The order of the low levels of O₂¹⁴⁺ at R = 1 bohr

Two electrons move in the continuum around fixed nuclei: O(1) and O(2) are a distance R apart, where R = 1. In atomic units Ĥ = h₁ + h₂ + 1/r₁₂, with h = −∇²/2 − 8/r_O(1) − 8/r_O(2). Energies omit the nuclear repulsion, 64/1 = 64. The point group is D∞h, of whose rotations about the z axis only multiples of 45° are used to sort the states. Levels are numbered 1¹Σg⁺, 2¹Σg⁺, … in each sector. How much of their order can be proved?

Bounds are rounded outwards (lower ones down, upper ones up). Gaps come from the printed numbers.

The states of h below −8.5 are counted by the eigenvalues above 1 of its Birman–Schwinger kernel. Expanding that in 1300 Sturmians, with a bound on the rest, shows that eigenvalue number 18 is at most 0.957, so there are only 17: 4×σg + 3×σu + 3×πu + πg + δg. Gaussian orbitals |i⟩ approximate those, and πg + 2×σg + 2×σu + πu more allow for correlation. Bounds on their residuals prove h ≥ Σ eᵢ|i⟩⟨i| − 8.5(1 − P), where P projects on all 25. These are the main ones used below, with their radius about the centre of charge and their e:

orbital | √⟨r²⟩ | e
1σg | 0.534 | −40.166
1σu | 0.540 | −39.912
2σg | 0.501 | −19.105
1πu | 0.688 | −16.609
3σg | 0.97 | −14.194
1πg | 0.79 | −14.042
2σu | 1.0 | −13.600

Without repulsion a configuration has its bare energy, the sum of its e. A state with an electron outside P is only known to lie above −40.166 − 8.5 = −48.666, a ceiling on every bound from these orbitals. Bazley's projection restores part of the repulsion: by Cauchy–Schwarz, 1/r₁₂ is at least the operator that is (Q r₁₂ Q)⁻¹ on a set Q of configurations and 0 elsewhere, so that replacement lowers every level. Here Q holds all 625 products, and the true Ĥ in the same space gives upper bounds (14 s). Each gap is relative to the level's distance below the one-electron ion at −40.164.

level | leading configuration (uncertified) | its bare energy | lower | upper | gap
1¹Σg⁺ | (1σg)² 57% | −40.166 − 40.166 = −80.332 | −79.083 | −79.075 | 0.021%
1³Σu⁺ | 1σg 1σu over 99% | −40.166 − 39.912 = −80.078 | −79.061 | −79.056 | 0.013%
1¹Σu⁺ | 1σg 1σu over 99% | −40.166 − 39.912 = −80.078 | −75.788 | −75.229 | 1.6%
2¹Σg⁺ | (1σu)² 56% | −39.912 − 39.912 = −79.824 | −75.764 | −75.208 | 1.6%
1³Σg⁺ | 1σg 2σg over 99% | −40.166 − 19.105 = −59.271 | −57.650 | −57.613 | 0.21%
3¹Σg⁺ | 1σg 2σg 99% | −40.166 − 19.105 = −59.271 | −57.430 | −57.304 | 0.74%
2³Σu⁺ | 1σu 2σg over 99% | −39.912 − 19.105 = −59.017 | −57.393 | −57.355 | 0.22%
2¹Σu⁺ | 1σu 2σg 99% | −39.912 − 19.105 = −59.017 | −57.203 | −57.090 | 0.67%
1³Πu | 1σg 1πu 97% | −40.166 − 16.609 = −56.775 | −55.424 | −55.391 | 0.22%
1¹Πu | 1σg 1πu 95% | −40.166 − 16.609 = −56.775 | −55.349 | −55.293 | 0.37%
1³Πg | 1σu 1πu 96% | −39.912 − 16.609 = −56.521 | −55.170 | −55.138 | 0.21%
1¹Πg | 1σu 1πu 94% | −39.912 − 16.609 = −56.521 | −55.136 | −55.089 | 0.31%
2³Σg⁺ | 1σg 3σg 83% | −40.166 − 14.194 = −54.360 | −53.349 | −53.327 | 0.17%
4¹Σg⁺ | 1σg 3σg 78% | −40.166 − 14.194 = −54.360 | −53.312 | −53.281 | 0.24%
3¹Σu⁺ | 1σu 3σg 63% | −39.912 − 14.194 = −54.106 | −53.206 | −53.189 | 0.13%
3³Σu⁺ | 1σu 3σg 66% | −39.912 − 14.194 = −54.106 | −53.194 | −53.177 | 0.13%
2³Πg | 1σg 1πg 96% | −40.166 − 14.042 = −54.208 | −52.759 | −52.682 | 0.62%
2¹Πg | 1σg 1πg 93% | −40.166 − 14.042 = −54.208 | −52.630 | −52.479 | 1.2%
2³Πu | 1σu 1πg 96% | −39.912 − 14.042 = −53.954 | −52.523 | −52.449 | 0.60%
2¹Πu | 1σu 1πg 95% | −39.912 − 14.042 = −53.954 | −52.394 | −52.246 | 1.2%
4³Σu⁺ | 1σg 2σu 66% | −40.166 − 13.600 = −53.766 | −52.274 | −52.208 | 0.55%

The same calculation puts every other level at −52.134 or above, so exactly 7·1 + 4·2 + 6·3 + 4·6 = 57 states lie lower, counting each level's spin and spatial degeneracy. The proved order is 1¹Σg⁺ < 1³Σu⁺ < {1¹Σu⁺, 2¹Σg⁺} < 1³Σg⁺ < {3¹Σg⁺, 2³Σu⁺} < 2¹Σu⁺ < 1³Πu < 1¹Πu < 1³Πg < 1¹Πg < 2³Σg⁺ < 4¹Σg⁺ < {3¹Σu⁺, 3³Σu⁺} < 2³Πg < {2¹Πg, 2³Πu} < {2¹Πu, 4³Σu⁺}, with overlapping enclosures in braces. Repulsion puts 3³Σu⁺ below 2¹Πg, although 1σu 3σg starts 0.102 above 1σg 1πg.

Separate Temple–Lehmann bounds with correlated Gaussians narrow 1¹Σg⁺ to [−79.076085, −79.076062], 1³Σu⁺ to [−79.0567457, −79.0566455], 1¹Σu⁺ to [−75.2481051, −75.2480518] and 2¹Σg⁺ to [−75.226954, −75.226912]. That sharpens the order to 1¹Σg⁺ < 1³Σu⁺ < 1¹Σu⁺ < 2¹Σg⁺ < 1³Σg⁺ < {3¹Σg⁺, 2³Σu⁺} < 2¹Σu⁺ < 1³Πu < 1¹Πu < 1³Πg < 1¹Πg < 2³Σg⁺ < 4¹Σg⁺ < {3¹Σu⁺, 3³Σu⁺} < 2³Πg < {2¹Πg, 2³Πu} < {2¹Πu, 4³Σu⁺}.

Where one configuration makes up at least half of both a triplet and a singlet of the same symmetry, the best of these enclosures test Hund's rule. The means are those of the pure configuration in each spin:

configuration | levels | ⟨r₁₂⟩ | ⟨1/r₁₂⟩ | singlet − triplet | lower level
1σg 1σu | 1³Σu⁺, 1¹Σu⁺ | 1.01, 0.274 | 1.02, 4.99 | [3.8085404, 3.8086939] | triplet
1σg 2σg | 1³Σg⁺, 3¹Σg⁺ | 0.689, 0.667 | 1.69, 2.03 | [0.183, 0.346] | triplet
1σu 2σg | 2³Σu⁺, 2¹Σu⁺ | 0.700, 0.665 | 1.70, 2.00 | [0.152, 0.303] | triplet
1σg 1πu | 1³Πu, 1¹Πu | 0.822, 0.793 | 1.47, 1.64 | [0.042, 0.131] | triplet
1σu 1πu | 1³Πg, 1¹Πg | 0.815, 0.806 | 1.49, 1.61 | [0.002, 0.081] | triplet
1σg 3σg | 2³Σg⁺, 4¹Σg⁺ | 1.02, 1.00 | 1.25, 1.43 | [0.015, 0.068] | triplet
1σu 3σg | 3³Σu⁺, 3¹Σu⁺ | 1.02, 1.01 | 1.26, 1.42 | [−0.029, 0.005] | undecided
1σg 1πg | 2³Πg, 2¹Πg | 0.876, 0.864 | 1.47, 1.66 | [0.052, 0.280] | triplet
1σu 1πg | 2³Πu, 2¹Πu | 0.888, 0.857 | 1.47, 1.67 | [0.055, 0.277] | triplet